The anatomy of a DQG certificate for HMgAlH with Al–H2 at 3 Å, (5e, 8o)

The model geometry is planar Cs, with these bond lengths in Å: Mg–Al 2.75; Mg–H1 1.69; Al–H2 1.50. Angles: Al–Mg–H1 180°, H2–Al–Mg 138°. From there Al–H2 is set to 3 Å, the pieces moving rigidly. H is the Coulomb Hamiltonian of 5 electrons in the 8 natural orbitals of a ²A′ CASSCF/def2-SVP solution, with 11 inner orbitals (9 a′, 2 a″) kept full. This finite model is defined by its integrals in double precision, and its lower bounds say nothing about the continuum.

Orbitals (Cs labels; main atomic weights; outer means beyond the valence shells):
1 (a′): σ(Mg–H1); H1 1s 70%, Mg 3s 21%
2 (a′): σ(Al–H2); H2 1s 49%, Al 3p 38%
3 (a′): nonbonding; Al 3p 66%, H2 1s 12%
4 (a′): σ*(Al–H2); Al 3p 55%, H2 1s 38%
5 (a′): σ*(Mg–H1); Mg 3s 36%, Mg 3p 28%, H1 1s 25%
6 (a′), 7 (a″): outer
8 (a″): outer H2 p

The determinant Φ with occupations |22100000⟩ and unpaired spins up lies at −442.3514 hartree. E is H's lowest doublet eigenvalue, in millihartree (mEh) from there, and −E will be called the correlation energy. Which spin and symmetry blocks of the D, Q and G conditions carry the lower bound, and which squares hold its slack?

Energy bounds are rounded outwards (lower ones down, upper ones up). The gaps and percentages that follow come from the printed numbers, except the channels' shares in Φ and Ψ, which are rounded to add up to 100%.

⟨H⟩ is linear in the one- and two-electron density matrices (the moments), so its minimum under conditions that every state obeys is a lower bound, here certified in interval arithmetic. The minimizing moments are called the optimum. With annihilators a, occupations n = a†a and their total N, ⟨B†B⟩ ≥ 0 for any linear combination B of monomials aa (D), a†a† (Q) or a†a (G). For aaa (T1) or a†aa (T2), the three-electron terms cancel in ⟨B†B + BB†⟩ ≥ 0. T2′ is ⟨B†B + CC†⟩ ≥ 0, where C is of type a†aa and B adds single annihilators to it. The moments are averaged over the doublet (Φ's and Ψ's below, too), and obey the sum rules ⟨S²⟩ = 3/4 and ⟨X(N − 5)⟩ = 0 for X = 1 or a†a. So the 5 electrons form 4 singlet and 6 triplet pairs, and the 11 holes 35/2 and 75/2. The singlet operators are P(p,q) = (a_p↑a_q↓ + a_q↑a_p↓)/√2, P(p,p) = a_p↑a_p↓ and C(p,q) = (a†_p↑a_q↑ + a†_p↓a_q↓)/√2, and the triplets are represented by R(p,q) = a_p↑a_q↑ and M(p,q) = a†_p↑a_q↓. Each condition thus splits into a singlet and a triplet channel, which are matrices with a row for each operator.

Full CI (516 ²A′ functions) gives a state Ψ with the leading weights |22100000⟩ 0.828, |20120000⟩ 0.089, |20210000⟩ 0.028, |21020000⟩ 0.022, |02102000⟩ 0.010, |21110000⟩ 0.0050 and occupations 1.960, 1.729, 1.006, 0.265, 0.027, 0.007, 0.005, 0.000. Ψ proves E ≤ −82.0164 and is numerically exact, so a lower bound's gap to that is its own slack. DQG gives E ≥ −83.239 in 0.5 s, a gap of 1.2226 mEh, or 1.5% of the correlation energy.

The multipliers found write H − L = Σ w B†B, with L the bound and w ≥ 0 in mEh, up to the sum rules and the spin average. So in Φ the squares add up to −L = 83.239 mEh. These are the largest, with the leading terms of each normalized B (all such details are uncertified).
block | terms of B that annihilate Φ | its other terms | w | ⟨B†B⟩ in Φ | product
G singlet A′ | 0.55 C(2,4) − 0.46 C(1,5) − 0.32 C(2,3) + … | −0.29 C(3,3) + 0.23 C(4,2) − 0.17 C(3,2) − 0.15 C(4,3) + 0.12 C(2,2) + … | 334 | 0.081 | 27.1
Q singlet A′ | 0.61 P†(2,2) + 0.60 P†(2,4) − 0.39 P†(2,3) + … | 0.23 P†(4,4) − 0.23 P†(3,4) + … | 121 | 0.081 | 9.80
G triplet A′ | 0.72 M(2,4) + 0.39 M(4,4) − 0.28 M(3,4) + … | −0.27 M(4,2) + 0.13 M(3,2) + 0.09 M(4,3) + … | 95.3 | 0.088 | 8.39
G singlet A′ | 0.37 C(1,5) − 0.35 C(5,5) − 0.34 C(6,6) + … | −0.36 C(1,1) + 0.28 C(2,2) + 0.17 C(3,3) + … | 1231 | 0.0051 | 6.28
That is 62% of the sum.

In Ψ they add up to the gap, and the bound would be exact if every B annihilated Ψ. These are the largest there.
block | terms of B that annihilate Φ | its other terms | w | ⟨B†B⟩ in Ψ | product
G triplet A′ | 0.72 M(2,4) + 0.39 M(4,4) − 0.28 M(3,4) + … | −0.27 M(4,2) + 0.13 M(3,2) + 0.09 M(4,3) + … | 95.3 | 0.0012 | 0.114
G singlet A′ | 0.55 C(2,4) − 0.46 C(1,5) − 0.32 C(2,3) + … | −0.29 C(3,3) + 0.23 C(4,2) − 0.17 C(3,2) − 0.15 C(4,3) + 0.12 C(2,2) + … | 334 | 0.00030 | 0.100
Q singlet A′ | 0.98 P†(1,1) + … | 0.11 P†(5,5) + 0.06 P†(6,6) + 0.05 P†(7,7) + 0.04 P†(3,5) − 0.02 P†(4,5) + … | 192 | 0.00051 | 0.0979
Q singlet A′ | 0.75 P†(3,3) + 0.52 P†(2,3) + 0.32 P†(2,2) + … | 0.04 P†(4,4) − 0.04 P†(3,5) + 0.03 P†(3,4) + 0.02 P†(4,5) + … | 34.6 | 0.0026 | 0.0900
That is 33% of the sum.

Each channel's share of those two sums, over all its squares before rounding, and the bound without it:
channel | rows | in Φ | in Ψ | E ≥ without it | factor on the gap
D singlet | 36 | 14% | 19% | −90.56 | ×6.99
D triplet | 28 | < 1% | 4% | −83.440 | ×1.16
Q singlet | 36 | 17% | 18% | −84.53 | ×2.06
Q triplet | 28 | < 1% | < 1% | −83.239 | ×1.00
G singlet | 64 | 51% | 28% | −109.3 | ×22.3
G triplet | 64 | 18% | 31% | −87.13 | ×4.18

Without the G singlet, the optimum violates G, for example on orbitals 1 [σ(Mg–H1)], 2 [σ(Al–H2)] and 4 [σ*(Al–H2)]. Take B₁ = a†₁↑a₄↑ and B₂ = a†₁↑a₂↑.
rounded mean of | Ψ | optimum
B₁†B₁ = (1−n₁↑)n₄↑ = n₄↑ − n₁↑n₄↑ | 0.003 | 0.027
B₂†B₂ = (1−n₁↑)n₂↑ = n₂↑ − n₁↑n₂↑ | 0.017 | −0.009
B₁†B₂ = (1 − n₁↑)a†₄↑a₂↑ | 0.000 | 0.046
The last column's −0.009 for B₂ is already impossible, and the cross term makes it worse. For B = B₁ − B₂, ⟨B†B⟩ = 0.027 − 0.009 − 2×0.046 = −0.074, against 0.020 in Ψ.

Without the D singlet, the optimum violates D, for example on orbitals 3 [nonbonding] and 4 [σ*(Al–H2)]. Take B₁ = a₄↓a₄↑ and B₂ = a₃↓a₃↑.
rounded mean of | Ψ | optimum
B₁†B₁ = n₄↑n₄↓ | 0.113 | 0.111
B₂†B₂ = n₃↑n₃↓ | 0.033 | 0.031
B₁†B₂ = a†₄↑a†₄↓a₃↓a₃↑ | −0.009 | −0.091
In the last column the cross term's size exceeds the Cauchy–Schwarz limit √(0.111×0.031) = 0.059. For B = B₁ + B₂, ⟨B†B⟩ = 0.111 + 0.031 − 2×0.091 = −0.040, against 0.128 in Ψ.

Without the G triplet, the optimum violates G, for example on orbital 1 [σ(Mg–H1)]. For B = a†₁↑a₁↓, B†B = (1−n₁↑)n₁↓ = n₁↓ − n₁↑n₁↓ has the mean 0.001 in Ψ, but −0.009 in that optimum.

Without the Q singlet, the optimum violates Q, for example on orbitals 2 [σ(Al–H2)] and 3 [nonbonding]. Take B₁ = a†₂↑a†₂↓ and B₂ = a†₃↑a†₃↓.
rounded mean of | Ψ | optimum
B₁†B₁ = (1−n₂↑)(1−n₂↓) = 1 − n₂↑ − n₂↓ + n₂↑n₂↓ | 0.120 | 0.107
B₂†B₂ = (1−n₃↑)(1−n₃↓) = 1 − n₃↑ − n₃↓ + n₃↑n₃↓ | 0.027 | 0.026
B₁†B₂ = a₂↓a₂↑a†₃↑a†₃↓ = a†₃↑a†₃↓a₂↓a₂↑ | −0.011 | −0.079
In the last column the cross term's size exceeds the Cauchy–Schwarz limit √(0.107×0.026) = 0.053. For B = B₁ + 2B₂, ⟨B†B⟩ = 0.107 + 4×0.026 − 4×0.079 = −0.105, against 0.184 in Ψ.

Without the D triplet, the optimum violates D, for example on orbitals 1 [σ(Mg–H1)], 2 [σ(Al–H2)], 3 [nonbonding] and 5 [σ*(Mg–H1)]. Take B₁ = a₅↑a₂↑, B₂ = a₅↑a₃↑ and B₃ = a₅↑a₁↑.
rounded mean of | Ψ | optimum
B₁†B₁ = n₂↑n₅↑ | 0.0116 | 0.0077
B₂†B₂ = n₃↑n₅↑ | 0.0069 | 0.0033
B₃†B₃ = n₁↑n₅↑ | 0.0004 | 0.0003
B₁†B₂ = n₅↑a†₂↑a₃↑ | −0.0001 | −0.0031
B₁†B₃ = n₅↑a†₂↑a₁↑ | 0.0015 | 0.0016
B₂†B₃ = n₅↑a†₃↑a₁↑ | 0.0010 | 0.0015
For B = B₁ + B₂ − 2B₃, the last column gives ⟨B†B⟩ = 0.0077 + 0.0033 + 4×0.0003 − 2×0.0031 − 4×0.0016 − 4×0.0015 = −0.0064, against 0.0099 in Ψ.

Dropping a single symmetry block of G gives these lower bounds, and factors on the gap.
symmetry | rows | singlet | triplet
A′ | 40 | −109.3 (×22.3) | −86.97 (×4.05)
A″ | 24 | −83.338 (×1.08) | −83.249 (×1.01)

Adding three-index channels to DQG, one at a time:
added | rows | E ≥ | gap closed | seconds
T1 doublet | 168 | −82.519 | 59% | 0.9
T1 quartet | 56 | −83.212 | 2.2% | 0.6
T2′ doublet | 520 | −82.0423 | 98% | 5.2
T2′ quartet | 224 | −82.496 | 61% | 1.1
all four | 968 | −82.0397 | 98% | 6.8